Weighted clusters for the transverse-field Ising antiferromagnet on the bilayer kagome lattice, J = (1, 0.6), h = 0.6

Spins 1/2 with Pauli matrices X, Y, Z sit on the infinite bilayer kagome lattice. Its 2D cell has six sites (A1 to A6), and A2(0,1) is A2 shifted by (0,1) cells. Each cell's 15 bonds form two symmetry classes:
class 1, J₁ = 1: A1–A2, A1–A2(0,1), A1–A3, A1–A3(−1,1), A2–A3, A2–A3(−1,0), A4–A5, A4–A5(−1,1), A4–A6, A4–A6(0,1), A5–A6, A5–A6(1,0) (in a layer, making separate nets)
class 2, J₂ = 0.6: A1–A4, A2–A6, A3–A5 (rungs, making dimers)
H = Σ J ZᵢZⱼ − h Σ Xᵢ counts each bond once, with h = 0.6. Bound the ground-state energy per site, e.

Bounds are rounded outwards (lower ones down, upper ones up). Unless stated otherwise, gaps and percentages come from the printed numbers.

Let z₁, z₂ be the means of ⟨ZZ⟩ over each class and x that of ⟨X⟩ over the sites. Then e = 2z₁ + 0.3 z₂ − 0.6 x. A site's X term anticommutes with its half of its bonds, of norm 2.3. Their squares add, so e ≥ −√(0.6² + 2.3²) ≥ −2.3770.

Any state bounds e from above. These repeat a unit along the given cell vectors, perhaps with commuting or disjoint gates on top, so that interval arithmetic can evaluate them on the infinite lattice.
optimized unit | repeated by | e ≤
six unentangled spins | (1,0) (0,1) | −1.1239
six spins with 15 commuting gates exp(−iθSᶻSᶻ), one a bond, in local axes | (1,0) (0,1) | −1.1493
one 16-site and one 2-site cluster | (1,1) (1,−2) | −1.1437
one 16-site and one 2-site cluster joined by two 4-site and two 3-site gates | (1,1) (1,−2) | −1.1549

For Anderson's cluster bound, spread one cell's total couplings, 12 for z₁, 1.8 for z₂ and −3.6 for x, over the matching terms in a cluster, to make an operator W. Averaged over its symmetry copies, ⟨W⟩ = 6e in the ground state, so e ≥ λ/6 for its lowest eigenvalue λ. The weights can be tuned, and other terms added with weights that cancel over equivalent places, since neither changes that average. These are six of 42 clusters tried with tuned weights, each the best trade-off of bound and simplicity in its size range, except V, picked as a weaker contrast:
I, a class-1 triangle with two of its nine neighbours: A1, A2, A3, A4, A5
II, A1 with its five neighbours and one further site: A1, A2, A3, A2(0,1), A3(−1,1), A4, A5(−1,1)
III, a class-1 triangle with six of its nine neighbours: A1, A2, A3, A4, A5, A1(1,−1), A3(−1,1), A2(1,0), A2(0,1)
IV, a class-2 bond with its eight neighbours: A1, A4, A2, A3, A5, A6, A2(0,1), A6(0,1), A3(−1,1), A5(−1,1)
V, a square with six of its ten neighbours: A1, A2, A6, A4, A3, A5, A3(−1,0), A5(−1,0), A3(−1,1), A5(−1,1)
VI, a class-1 triangle with its nine neighbours: A1, A2, A3, A4, A5, A6, A1(0,−1), A2(1,0), A2(0,1), A3(−1,0), A1(1,−1), A3(−1,1)

The table has certified lower bounds on e, with the number of free weights in brackets. The gap is from a row's best bound to the best trial state's energy, relative to that energy's magnitude, 1.1549.
cluster | sites | bonds by class | equal weights | tuned weights | added pair terms | added three-site terms | gap | seconds
I | 5 | 4+2 | −1.4923 | −1.2285 (4) | −1.2195 (11) | −1.2195 (34) | 5.6% | 0.2
II | 7 | 7+2 | −1.4111 | −1.2125 (13) | −1.1941 (48) | −1.1901 (202) | 3.0% | 3
III | 9 | 10+2 | −1.3912 | −1.2035 (9) | −1.1888 (34) | −1.1848 (156) | 2.6% | 22
IV | 10 | 12+5 | −1.2117 | −1.1963 (3) | −1.1881 (10) | −1.1858 (33) | 2.7% | 3
V | 10 | 10+5 | −1.6216 | −1.2153 (6) | −1.1917 (20) | −1.1888 (93) | 2.9% | 18
VI | 12 | 15+3 | −1.2618 | −1.1917 (5) | −1.1853 (14) | not run | 2.6% | 6
On III, tuned weights close 79% of the gap from −1.3912, added pair terms 6.2% and added three-site terms 1.7%. The 9 sites of III beat the 10 of V by 0.004.

Number the sites of VI from 1 to 12. Each row's terms share its weight evenly.
for | terms | equal weight | mean in a ground state of that W | tuned weight
z₁ | 1–2, 1–3, 2–3 | 2.4 | −0.328 | 5.74
z₁ | 1–9, 1–12, 2–7, 2–10, 3–8, 3–11 | 4.8 | −0.396 | 3.2
z₁ | 4–5, 4–6, 5–6 | 2.4 | −0.325 | 1.79
z₁ | 7–10, 8–11, 9–12 | 2.4 | −0.161 | 1.27
z₂ | 1–4, 2–6, 3–5 | 1.8 | −0.842 | 1.8
x | 1, 2, 3 | −0.9 | 0.383 | −2.63
x | 4, 5, 6 | −0.9 | 0.466 | −0.92
x | 7, 8, 9, 10, 11, 12 | −1.8 | 0.799 | −0.05
Equal weights let z₁ be −0.396 on 1–9 but −0.161 on the equivalent 7–10. Tuning gives these two terms the weights 0.53 and 0.42, and both means become −0.318 in a mixture of the tuned W's lowest states. With these rounded weights, interval Cholesky factorization proves W ≥ −7.1500, so e ≥ −1.1917.

That optimum still tells apart operators that the lattice makes equivalent. Added terms equalize the sets (a), (b) and (c) in turn, each the best of up to four tried, using seven of the nine further free weights.
set | added terms | mean just before its turn | weight
(a) | Y₁Y₂, Y₁Y₃, Y₂Y₃ | 0.172 | −0.356
(a) | Y₁Y₉, Y₁Y₁₂, Y₂Y₁₀, Y₂Y₇, Y₃Y₈, Y₃Y₁₁ | 0.136 | −0.061
(a) | Y₄Y₅, Y₄Y₆, Y₅Y₆ | 0.171 | −0.023
(a) | Y₇Y₁₀, Y₉Y₁₂, Y₈Y₁₁ | 0.635 | 0.44
(b) | X₁X₂, X₁X₃, X₂X₃ | 0.324 | 0.242
(b) | X₁X₉, X₁X₁₂, X₂X₁₀, X₂X₇, X₃X₈, X₃X₁₁ | 0.337 | −0.032
(b) | X₄X₅, X₄X₆, X₅X₆ | 0.326 | 0.215
(b) | X₇X₁₀, X₉X₁₂, X₈X₁₁ | 0.267 | −0.425
(c) | Y₁Y₅, Y₁Y₆, Y₂Y₄, Y₂Y₅, Y₃Y₄, Y₃Y₆ | −0.034 | 0.242
(c) | Y₆Y₇, Y₅Y₈, Y₄Y₉, Y₆Y₁₀, Y₅Y₁₁, Y₄Y₁₂ | −0.094 | −0.242
The eight earlier weights are now 4.108, 4.93, 0.796, 2.166, 1.8, −2.743, −0.809, −0.048. With this rounding, W ≥ −7.1126, so e ≥ −1.1855, a gain of 0.0062. With unrounded weights, the three steps bring 50%, 31% and 19% of the gain. The table's −1.1853 comes from a separate certificate, with all 14 free weights tuned to seven decimals.

The best lower bound is the table's entry for III with added three-site terms, whose certificate isn't printed. So −1.1848 ≤ e ≤ −1.1549, which is 0.0310 to 0.0609 below the unentangled state's −1.1239.
uncertified mean | optimum of cluster III | best trial state | difference × coefficient in e
z₁ | −0.3175 | −0.3177 | −0.0004
z₂ | −0.7034 | −0.7148 | −0.0034
x | 0.5644 | 0.5084 | 0.0336
The last column adds up to 0.0298, which differs from cluster III's gap of 0.0299 owing to rounding.

Retuning cluster IV, without added terms, at other values of h gives these bounds, beside its uncertified means:
h | e ≥ | z₁ | z₂ | x
0 | −0.9667 | −0.33 | −1.00 | 0.00
0.2 | −1.0035 | −0.33 | −0.91 | 0.33
0.4 | −1.0877 | −0.33 | −0.79 | 0.49
0.8 | −1.3218 | −0.31 | −0.58 | 0.66
1 | −1.4606 | −0.29 | −0.50 | 0.72
1.4 | −1.7675 | −0.26 | −0.37 | 0.81
Used as a trial state at another h, the original ground state has energy e + (−x)(h − 0.6), which can't be below that row's bound. Since e ≤ −1.1549, h = 1 gives x ≤ (−1.4606 + 1.1549)/(−0.4) ≤ 0.765 and h = 0.2 gives x ≥ (−1.0035 + 1.1549)/0.4 ≥ 0.378.